Which operators carry a lower bound: one N–H σ bond and three lone pairs of [H₂N···H···N=CH₂]⁻ with H1 1.05 Å from N2 and 1.72 Å from N5

The reacting complex [H₂N···H···N=CH₂]⁻, with H1 1.05 Å from N2 and 1.72 Å from N5, in a straight line. We keep 8 electrons in 5 localized RHF/6-31G* orbitals, and freeze the other 18. Filled in the mean field: 1 = p(N5), 2 = sp(N5), 3 = σ(H1–N2), 4 = sp(N2). Empty: 5 = σ*(H1–N2).

Let a_p and b_p remove an up and a down electron from orbital p, and E_pq = a_p†a_q + b_p†b_q. Then H = Σ h_pq E_pq + ½ Σ (pq|rs) (E_pq E_rs − δ_qr E_ps) is defined by these rounded integrals, with h_pq = h_qp and (pq|rs) = (qp|rs) = (rs|pq). Any others are set to zero. That can drop small repulsion integrals, apart from their mean field, which we add to h. With that and the rounding, this H is only a model of the active space. Energies are in millihartree.
h11 = −2637, h22 = −3076, h33 = −3364, h44 = −2737, h55 = −2406, h12 = −114, h13 = −56, h14 = 18, h15 = −7, h23 = −24, h24 = 13, h25 = 71, h34 = −134, h35 = 78, h45 = 89
(11|11) = 600, (11|22) = 576, (11|33) = 250, (11|44) = 184, (11|55) = 324, (22|22) = 728, (22|33) = 266, (22|44) = 193, (22|55) = 349, (33|33) = 772, (33|44) = 534, (33|55) = 658, (44|44) = 699, (44|55) = 461, (55|55) = 656
(12|12) = 83, (13|13) = 5, (15|15) = 33, (23|23) = 3, (25|25) = 28, (34|34) = 40, (35|35) = 155, (45|45) = 24
(11|12) = −9, (11|15) = −70, (11|23) = 7, (11|25) = −54, (11|35) = 51, (11|45) = −11, (22|12) = −3, (22|14) = −3, (22|15) = −59, (22|23) = 6, (22|25) = −85, (22|34) = −3, (22|35) = 55, (22|45) = −13, (33|12) = 41, (33|13) = 4, (33|14) = −3, (33|15) = 66, (33|23) = −14, (33|25) = 44, (33|34) = 12, (33|35) = −56, (33|45) = −27, (44|12) = 23, (44|13) = −9, (44|15) = 42, (44|23) = −18, (44|25) = 31, (44|34) = 36, (44|35) = −124, (55|12) = 53, (55|13) = 15, (55|14) = −4, (55|15) = 53, (55|24) = −3, (55|25) = 28, (55|35) = 25, (55|45) = −25
(12|13) = 7, (12|15) = 5, (12|25) = −7, (12|35) = 13, (12|45) = −3, (13|15) = 6, (13|23) = 3, (13|25) = 3, (13|35) = 22, (14|45) = 3, (15|25) = 23, (15|35) = 4, (15|45) = −3, (23|35) = 19, (24|34) = −3, (24|45) = 3, (25|35) = −4, (34|35) = −14, (34|45) = −22, (35|45) = −10

E₀ is the lowest energy of this finite-basis H for 8 electrons with total spin 0. ⟨H⟩ is linear in the moments γ_pq = ⟨E_pq⟩ and Γ(pq|rs) = ⟨E_pq E_rs⟩ − δ_qr γ_ps, the spin-free one- and two-electron reduced density matrices (RDMs). As H is real, we can take the state to be real, with γ_pq = γ_qp and Γ(pq|rs) = Γ(rs|pq) = Γ(qp|sr). Minimizing ⟨H⟩ over all values of the moments that meet a chosen set of necessary conditions is a semidefinite program, and gives a lower bound (the variational 2-RDM method, or bootstrap).

Our operators are the excitations E_pq, the triplet excitations M_pq = √6 b_p†a_q, the singlet pairs S_pq = b_q a_p + b_p a_q, the triplet pairs T_pq = √6 a_q a_p, the hole pairs S† and T†, and c_p = √2 a_p and c†. The square roots only clear fractions. Averaging a state over all directions of its spin leaves γ and Γ unchanged, so we always do so, for trial states too. Then γ and Γ determine the averages of our operators' products. Normal ordering gives
⟨M_pq†M_rs⟩ = 3δ_pr γ_qs − Γ(qp|rs) − 2Γ(qs|rp)
⟨S_pq†S_rs⟩ = Γ(pr|qs) + Γ(ps|qr)
For holes, add 2δ_pq w_rs + 2δ_rs w_pq − δ_ps w_rq − δ_rq w_ps to each Γ(pq|rs), where w = δ − γ.

The N-representability conditions that we impose are:
- Sum rules, two for the number of electrons and one for the total spin: R = Σ γ_pp − 8, R_pq = Σ_r Γ(pq|rr) − 7γ_pq and V_pq = Σ_r Γ(pr|rq) + 2γ_pq are zero.
- Box bounds: 0 ≤ γ_pp ≤ 2, 0 ≤ Γ(pp|qq) ≤ 4, and any other γ is within ±1 and Γ within ±2.
- ⟨A†A⟩ ≥ 0 for each single operator A above.
- The square O†O has ⟨O†O⟩ ≥ 0 for every real combination O of the operators in a chosen basis, so that their moment matrix ⟨A†B⟩ is positive semidefinite. It has a block for each type of operator, and the constant 1 counts as type E. Complete blocks give the P (S, T), Q (S†, T†) and G (E, M) conditions. With only two holes, Q alone would already be exact.

This H is small enough to diagonalize, so we do that first. To make a trial state, we take the main kets of the exact lowest state, and optimize and round their amplitudes. This trial state, which we don't normalize, gives an upper bound. In its kets, pq creates the singlet pair a_p†b_q† + a_q†b_p†, and pp creates a_p†b_p†.
ψ = 500|11 22 33 44⟩ − 38|11 22 44 55⟩ − 8|22 33 44 55⟩ − 6|11 22 33 55⟩ − 5|11 22 34 55⟩ − 5|11 33 44 55⟩ + 5|12 33 44 55⟩ + 2|11 22 35 44⟩ − 2|11 23 44 55⟩ − |11 22 33 45⟩
Its energy is U ≈ −13092.568, and its correlation energy, counted from its first ket, is 13.6. The orbitals hold 2.00, 2.00, 1.99, 2.00 and 0.01 electrons. By the gap we mean U minus the lower bound, and by a gain or loss a rise or fall of the lower bound. We also use E₀ to judge our progress and decide when to stop.

We start with all 111 operators in the basis. The bound is then −13092.594, and the gap is 0.026. Adding the T1 and T2 conditions as well, ⟨O†O + OO†⟩ ≥ 0 for every cubic O, would leave 0.026. The question is which of our operators the bound needs, if we let the gap grow to a limit of about 5.6. Choices are made before rounding, and ties or very near ties are broken arbitrarily. Gains, losses and computed bounds follow from the rounded gaps, so a very small gain or loss shows as zero. Moments, matrix entries, weights and other diagnostics are each rounded from unrounded values, so they can disagree in the last digits, or show as zero when small. Numbers are computed in floating point unless they are called proved. Proved bounds are rounded outwards, and the windows between them come from the printed numbers, as do percentages. By the minimizer we mean the optimal moments, taken near their analytic centre if they aren't unique.

Leaving aside the smallest blocks:
block | operators | gap without it | gap with no other block
E | 26 | 0.026 | 13.90
M | 25 | 0.026 | 2.780
S | 15 | 0.026 | 2685
S† | 15 | 1.168 | 1831
T | 10 | 0.026 | 6561
T† | 10 | 0.026 | 6294

The dual solution is a certificate: it writes ⟨H⟩ as the bound plus nonnegative terms, such as weighted squares. A term's slack is its value in ψ, so the slacks add up to the gap and show where the bound, or ψ, falls short. In a tight certificate, an operator's square can therefore have a large weight only if the operator nearly annihilates ψ. A certificate's split into squares isn't unique, so squares that we quote in different places can come from different splits.

These are some of the certificate's main squares:
weight | operator | slack
576 | S12† − 0.09 S25† − 0.06 S15† + 0.05 S33† + … | 0.001
390 | S34† − 0.18 S45† + 0.09 S44† + … | <0.0001
344 | S33† − 0.1 S35† + 0.08 S55† + 0.06 S44† + … | 0.0001
306 | S22† − 0.16 S25† + 0.13 S11† + 0.08 S44† + … | 0.001
248 | S11† − 0.21 S15† + 0.08 S44† − 0.03 S14† + … | <0.0001
228 | S44† + 0.07 S45† − 0.03 S14† + 0.03 S24† + … | <0.0001
119 | E35 + 0.08 E53 + 0.05 E15 + 0.03 E45 + … | 0.0002
64 | M35 + 0.08 M44 − 0.08 M53 + 0.05 M15 + … | 0.0004
53 | M15 + 0.13 M11 + 0.06 M22 + 0.04 M44 + … | 0.001
Since S12† puts an electron into the nearly full sp(N5), it nearly annihilates ψ, and its square averages to only 0.0004 there.
Since S34† puts an electron into the nearly full sp(N2), it nearly annihilates ψ, and its square averages to only 0.0004 there.
To see why S33† and S55† go together, note that S33†|11 22 44 55⟩ = S55†|11 22 33 44⟩. These kets have amplitudes −38 and 500 in ψ, so they cancel in S33† + 0.076 S55†. Its square averages to 0 in ψ, against 0.023 for S33† alone.

Losses from leaving out sum rules instead: the R_pp → 0.000; the other R_pq → 0.000; the spin rules → 0.000; all but R → 0.003.

We first remove the whole of blocks E, S, T, T†, c and c†, which leaves a gap of 0.027. We then try removing each operator in turn, and drop M55, S13†, S14†, S15†, S24†, S25† and S45†, which add little. That leaves a gap of 0.031. From here we remove one operator at a time. Removing an operator is like adding an infinite ε to its diagonal entry in the moment matrix. As ε grows, the bound falls at the rate Z, the operator's diagonal entry in the certificate's Gram matrix. But Z shrinks as other operators take over, at first over the range r = −Z/(dZ/dε). So Zr is a rough guide to the loss. It is usually too low, and far too low if the others can't take over fully. One extra solve gives Z and r for every operator, from the interior-point solver's Hessian on the central path at a barrier weight of gap/200. The first time, we try every removal by solving again. After that we try the four with the least Zr, five at random, and those that lost least when last tried. We take the one that loses least, and the tables show it with a random sample of the others that we tried.

Next we remove these, with the gap after each: S34† → 0.039; S35† → 0.048.

With 31 operators left, the gap is 0.048. We try 13 removals, and show 6.
operator | Z | r | Zr | loss
M21 | 77 | 0.00041 | 0.032 | 2.309
M23 | 46 | 0.00020 | 0.009 | 9.43
M32 | 2.2 | 0.0058 | 0.013 | 0.428
M34 | 5.1 | 0.020 | 0.10 | 3.20
M52 | 0.037 | 1.5 | 0.056 | 0.161
S23† | 29 | 0.00017 | 0.005 | 0.028
We remove S23†, which puts a singlet pair into sp(N5) and σ(H1–N2).
The new minimizer has Γ(24|34) = −0.00031 (−0.00010 in ψ; coefficient −6 in ⟨H⟩, counting every term with this moment). For A = S23† and B = S44†,
⟨A†A⟩ = 2 − γ22 − γ33 + Γ(22|33) + Γ(23|32) = 0.00006
⟨A†B⟩ = 2Γ(24|34) = −0.00063, ⟨B†B⟩ = 4 − 4γ44 + 2Γ(44|44) = 0.0007
So O = A + 0.6B has ⟨O†O⟩ = −0.00044, against 0.000041 in ψ.

With 30 operators left, the gap is 0.076. We try 10 removals, and show 7.
operator | Z | r | Zr | loss
M13 | 55 | 0.00050 | 0.028 | 9.21
M14 | 5.0 | 0.00067 | 0.003 | 0.464
M15 | 125 | 0.00074 | 0.093 | 140.4
M24 | 5.9 | 0.00030 | 0.002 | 0.466
M42 | 13 | 0.00054 | 0.007 | 0.064
M51 | 0.058 | 1.6 | 0.093 | 0.291
M52 | 0.046 | 2.5 | 0.12 | 0.237
We remove M42, which moves an electron from sp(N5) to sp(N2) and flips its spin.
The new minimizer has Γ(24|25) = −0.010 (0.000 in ψ; coefficient 0 in ⟨H⟩). For A = M25 and B = M42,
⟨A†A⟩ = 3γ55 − 2Γ(22|55) − Γ(25|52) = 0.002
⟨A†B⟩ = −3Γ(24|25) = 0.029, ⟨B†B⟩ = 3γ22 − 2Γ(22|44) − Γ(24|42) = 0.002
So O = A − B has ⟨O†O⟩ = −0.054, against 0.0025 in ψ.

With 29 operators left, the gap is 0.140. We try 9 removals, and show 7.
operator | Z | r | Zr | loss
M14 | 3.8 | 0.0028 | 0.011 | 0.495
M41 | 19 | 0.0015 | 0.029 | 0.307
M44 | 94 | 0.00019 | 0.018 | 204.7
M51 | 0.043 | 2.2 | 0.095 | 0.271
M52 | 0.034 | 2.6 | 0.088 | 0.197
S33† | 269 | 0.00071 | 0.19 | 0.574
S55† | 1.9 | 0.16 | 0.30 | 1.999
We remove M52, which moves an electron from sp(N5) to σ*(H1–N2) and flips its spin.
The new minimizer has Γ(11|55) = 0.0272 (0.0253 in ψ) and Γ(22|55) = 0.0274 (0.0259 in ψ). For A = M15, B = M25, C = M51 and D = M52,
⟨A†A⟩ = 3γ55 − 2Γ(11|55) − Γ(15|51) = 0.0029
⟨A†B⟩ = −2Γ(12|55) − Γ(15|52) = 0.00077, ⟨B†B⟩ = 3γ55 − 2Γ(22|55) − Γ(25|52) = 0.0029
⟨A†C⟩ = −3Γ(15|15) = 0.091, ⟨B†C⟩ = −3Γ(15|25) = 0.074, ⟨C†C⟩ = 3γ11 − 2Γ(11|55) − Γ(15|51) = 5.96
⟨A†D⟩ = −3Γ(15|25) = 0.074, ⟨B†D⟩ = −3Γ(25|25) = 0.088, ⟨C†D⟩ = 3γ12 − 2Γ(12|55) − Γ(15|52) = 0.00, ⟨D†D⟩ = 3γ22 − 2Γ(22|55) − Γ(25|52) = 5.96
So O = A + B − 0.03C − 0.03D has ⟨O†O⟩ = −0.0016, against 0.00079 in ψ.

With 28 operators left, the gap is 0.337. We try 12 removals, and show 5.
operator | Z | r | Zr | loss
M22 | 102 | 0.00090 | 0.092 | 523
M33 | 345 | 0.0023 | 0.79 | 402
M41 | 21 | 0.0025 | 0.053 | 0.299
M44 | 53 | 0.00029 | 0.015 | 205.1
S12† | 527 | 0.0026 | 1.4 | 1.570
We remove M41, which moves an electron from p(N5) to sp(N2) and flips its spin.
The new minimizer has Γ(14|15) = −0.006 (0.000 in ψ; coefficient 0 in ⟨H⟩). For A = M15 and B = M41,
⟨A†A⟩ = 3γ55 − 2Γ(11|55) − Γ(15|51) = 0.004
⟨A†B⟩ = −3Γ(14|15) = 0.019, ⟨B†B⟩ = 3γ11 − 2Γ(11|44) − Γ(14|41) = 0.002
So O = A − B has ⟨O†O⟩ = −0.032, against 0.0032 in ψ.

With 27 operators left, the gap is 0.636. We try 12 removals, and show 5.
operator | Z | r | Zr | loss
M23 | 75 | 0.0014 | 0.11 | 12.11
M31 | 4.8 | 0.018 | 0.086 | 10.28
M44 | 77 | 0.00032 | 0.025 | 206.3
M54 | 0.059 | 6.7 | 0.40 | 0.653
S44† | 139 | 0.0012 | 0.17 | 0.245
We remove S44†, which puts a singlet pair into sp(N2). That makes M45 matter more: its loss rises from 36.0 to 83.8.
The new minimizer has Γ(34|34) = −0.002 (0.002 in ψ; coefficient 40 in ⟨H⟩). For A = S44†, B = S33† and C = S55†,
⟨A†A⟩ = 4 − 4γ44 + 2Γ(44|44) = 0
⟨A†B⟩ = 2Γ(34|34) = −0.005, ⟨B†B⟩ = 4 − 4γ33 + 2Γ(33|33) = 0.024
⟨A†C⟩ = 2Γ(45|45) = −0.07, ⟨B†C⟩ = 2Γ(35|35) = −0.31, ⟨C†C⟩ = 4 − 4γ55 + 2Γ(55|55) = 3.97
So O = A + 0.9B + 0.1C has ⟨O†O⟩ = −0.020, against 0.0015 in ψ.

With 26 operators left, the gap is 0.881. We try 12 removals, and show 8.
operator | Z | r | Zr | loss
M14 | 30 | 0.0051 | 0.15 | 34.2
M32 | 2.1 | 0.024 | 0.050 | 1.238
M33 | 320 | 0.0018 | 0.58 | 403
M34 | 12 | 0.063 | 0.76 | 86.1
M51 | 0.062 | 5.3 | 0.33 | 0.740
M54 | 0.10 | 18 | 1.8 | 47.8
S11† | 226 | 0.0064 | 1.4 | 0.872
S33† | 246 | 0.0024 | 0.59 | 0.492
We remove S33†, which puts a singlet pair into σ(H1–N2). That makes M53 matter more: its loss rises from 19.52 to 314.
The new minimizer has Γ(23|23) = −0.0008 (0.0015 in ψ; coefficient 3 in ⟨H⟩) and Γ(25|25) = −0.033 (−0.020 in ψ; coefficient 28 in ⟨H⟩). For A = S33†, B = S22† and C = S55†,
⟨A†A⟩ = 4 − 4γ33 + 2Γ(33|33) = 0.021
⟨A†B⟩ = 2Γ(23|23) = −0.002, ⟨B†B⟩ = 4 − 4γ22 + 2Γ(22|22) = 0.001
⟨A†C⟩ = 2Γ(35|35) = −0.316, ⟨B†C⟩ = 2Γ(25|25) = −0.07, ⟨C†C⟩ = 4 − 4γ55 + 2Γ(55|55) = 3.96
So O = A + 0.7B + 0.1C has ⟨O†O⟩ = −0.015, against 0.0011 in ψ.

With 25 operators left, the gap is 1.373. We try 12 removals, and show 8.
operator | Z | r | Zr | loss
M12 | 54 | 0.022 | 1.2 | 104.3
M14 | 19 | 0.017 | 0.32 | 34.4
M31 | 2.8 | 0.021 | 0.059 | 21.91
M32 | 2.6 | 0.025 | 0.065 | 7.36
M44 | 92 | 0.0010 | 0.092 | 207.8
M51 | 0.069 | 5.6 | 0.39 | 0.930
M53 | 2.1 | 140 | 294 | 314
S11† | 249 | 0.022 | 5.5 | 1.267
We remove M51, which moves an electron from p(N5) to σ*(H1–N2) and flips its spin. That makes S55† matter more: its loss rises from 57.6 to 211.5.
The new minimizer has γ15 = −0.06 (0.00 in ψ; coefficient −14 in ⟨H⟩) and γ25 = −0.033 (0.000 in ψ; coefficient 142 in ⟨H⟩). For A = M11, B = M15, C = M12 and D = M51,
⟨A†A⟩ = 3γ11 − 3Γ(11|11) = 0.009
⟨A†B⟩ = 3γ15 − 3Γ(11|15) = −0.0033, ⟨B†B⟩ = 3γ55 − 2Γ(11|55) − Γ(15|51) = 0.013
⟨A†C⟩ = 3γ12 − 3Γ(11|12) = −0.0028, ⟨B†C⟩ = 3γ25 − 2Γ(11|25) − Γ(12|51) = −0.0085, ⟨C†C⟩ = 3γ22 − 2Γ(11|22) − Γ(12|21) = 0.012
⟨A†D⟩ = −3Γ(11|15) = 0.180, ⟨B†D⟩ = −3Γ(15|15) = 0.168, ⟨C†D⟩ = −3Γ(12|15) = 0.00, ⟨D†D⟩ = 3γ11 − 2Γ(11|55) − Γ(15|51) = 5.94
So O = A + B + 0.6C − 0.06D has ⟨O†O⟩ = −0.014, against 0.012 in ψ.

Every removal that we try now would take the gap past our limit, so we stop. A check of all the removals shows that the cheapest, of M32, would raise it to 21.18. We end with these 24 operators, for which the bound is −13094.871 and the gap is 2.303:
Block M: all but M41, M42, M51, M52 and M55
Block S†: S11†, S12†, S22†, S55†

Losses don't add. Two operators that can stand in for each other lose more together than the sum, and two that need each other lose less. We try a random 40 of the 228 pairs that share an orbital or a block. These are the three that lose most relative to the sum, the two that lose least, and three more at random:
A | B | without A | without B | without both
M13 | M43 | 65.4 | 111.5 | 679
M13 | M45 | 65.4 | 95.0 | 546
M14 | M33 | 35.1 | 404 | 565
M15 | M21 | 993 | 260.1 | 1077
M23 | M44 | 65.6 | 209.1 | 756
M24 | M32 | 42.4 | 18.88 | 84.2
M25 | M43 | 969 | 111.5 | 1529
S12† | S55† | 91.2 | 211.5 | 211.6

For comparison, a greedy search upwards from an empty basis picks these, with the gap after each: M43 and M45 → 6294; M33 and M35 → 5648; M44 → 5227; M12, M15 and M55 → 3763; M25 → 3323; M11 → 2698; M21 → 1998; M53 → 1607; M34 → 1294; M23 → 984; M13 → 677; M31 → 426; M51 → 245.1; M24 → 165.0; M52 → 103.9; M54 → 55.2; M14 → 11.04; M32 → 3.25; S33† and S55† → 1.781.

The sum-of-squares certificate for the conditions that we chose, rounded to rational numbers and verified in exact arithmetic, proves E₀ ≥ −13094.871. These are some of its main squares:
weight | operator | slack
586 | S12† + 0.11 S22† + 0.05 S11† + … | 0.14
327 | M35 − 0.16 M44 + 0.08 M33 − 0.08 M53 + … | 0.07
283 | S22† + 0.17 S11† + … | 0.06
198 | M45 + 0.53 M43 + 0.05 M34 + 0.04 M33 + … | 0.11
164 | M22 + 0.76 M33 + 0.59 M11 + 0.5 M44 + … | 0.29
91 | M11 + 0.63 M33 + 0.6 M15 − 0.58 M25 + … | 0.09
Note that M35|11 22 44 55⟩ = −M53|11 22 33 44⟩. These kets have amplitudes −38 and 500 in ψ, so they cancel in M35 − 0.076 M53. Its square averages to 0.00069 in ψ, against 0.035 for M35 alone.

With the trial state, we have proved −13094.871 ≤ E₀ ≤ −13092.567, a window of 2.304, or 17% of ψ's correlation energy. Our earlier diagonalization gave E₀ ≈ −13092.594, so the lower bound is off by 2.277 and the upper by 0.027.